Casimir bounds for spins 1/2 and 5/2 on a nonagonal bipyramid

Sites 1…9 have spin s = 1/2; sites 10, 11 have spin s = 5/2. H = Σ J Sᵢ·Sⱼ over 27 bonds:
J = 1 on 1–10, 1–11, 2–10, 2–11, 3–10, 3–11, 4–10, 4–11, 5–10, 5–11, 6–10, 6–11, 7–10, 7–11, 8–10, 8–11, 9–10, 9–11
J = −1 on 1–2, 1–9, 2–3, 3–4, 4–5, 5–6, 6–7, 7–8, 8–9
Bound E₀, the lowest of its 18,432 energies, by splitting H into solvable pieces.

Bounds are rounded outwards (lower ones down, upper ones up). Gaps come from the printed bounds.

If H is a sum of pieces, E₀ is at least the sum of their lowest eigenvalues. S(A) sums the spins on the sites A, so S(A)² = Σ s(s+1) + 2Σ Sᵢ·Sⱼ. Two such spins of sizes a and b, coupled to c (written a ⊗ b → c), have S(A)·S(B) = [c(c+1) − a(a+1) − b(b+1)]/2. Images are under the 36 symmetries generated by (2 9)(3 8)(4 7)(5 6), (10 11) and (1 2 3 4 5 6 7 8 9).

Minimizing each bond, E₀ ≥ −9×(1/2)×(1/2) − 18×(1/2)×(5/2 + 1) = −33.75. That would need S₁₀·S(1…9) = −9×1.75 = −15.75, below its minimum −13.75.

A star is a site with some of its neighbours. A linear program shares the couplings among stars:
  S₁·S(10,11) ≥ −(1/2)×(5 + 1) = −3 [9 images]
  −S₁·S₂ ≥ −(1/2)×(1/2) = −0.25; likewise S₁·S₉, S₂·S₃, S₃·S₄, S₄·S₅, S₅·S₆, S₆·S₇, S₇·S₈ and S₈·S₉
So E₀ ≥ −9×3 − 9×0.25 = −29.25.

Any state's mean energy bounds E₀ from above. A collinear state with 10, 11 down satisfies every bond and gives −18×1.25 − 9×0.25 = −24.75. In a coupled state Sᵢ acts as gᵢS(A) (projection theorem), with g = 1 at first. Joining A to B adds the energy K times the product S(A)·S(B), where K = Σ J gᵢgⱼ over the bonds between them:
  Align S(1…9) to 9/2: g = 1/9, inner bonds −9×1×0.25 = −2.25.
  Align S(10,11) to 5: g = 1/2.
  S(1…9) with S(10,11), 9/2 ⊗ 5 → 1/2: product (0.75 − 24.75 − 30)/2 = −27, K = 18×1×(1/9)×(1/2) = 1, energy −27.
So E₀ ≤ −2.25 − 27 = −29.25, with S = 1/2.

method | certified E₀ | relative gap to −29.250
27 bonds | ≥ −33.750 | 15%
+ 1103 stars | ≥ −29.250 | 0
SDP, ⟨O†O⟩ ≥ 0 for O linear in the spins (6 moments, <0.1 s) | ≥ −52.862 | 81%
SDP, O quadratic (66 moments, 0.1 s) | ≥ −29.2501 | <0.001%
collinear | ≤ −24.750 | 15%
coupled | ≤ −29.250 | 0

The bounds meet: E₀ = −29.25 exactly, and the coupled state minimizes every piece of the last split at once.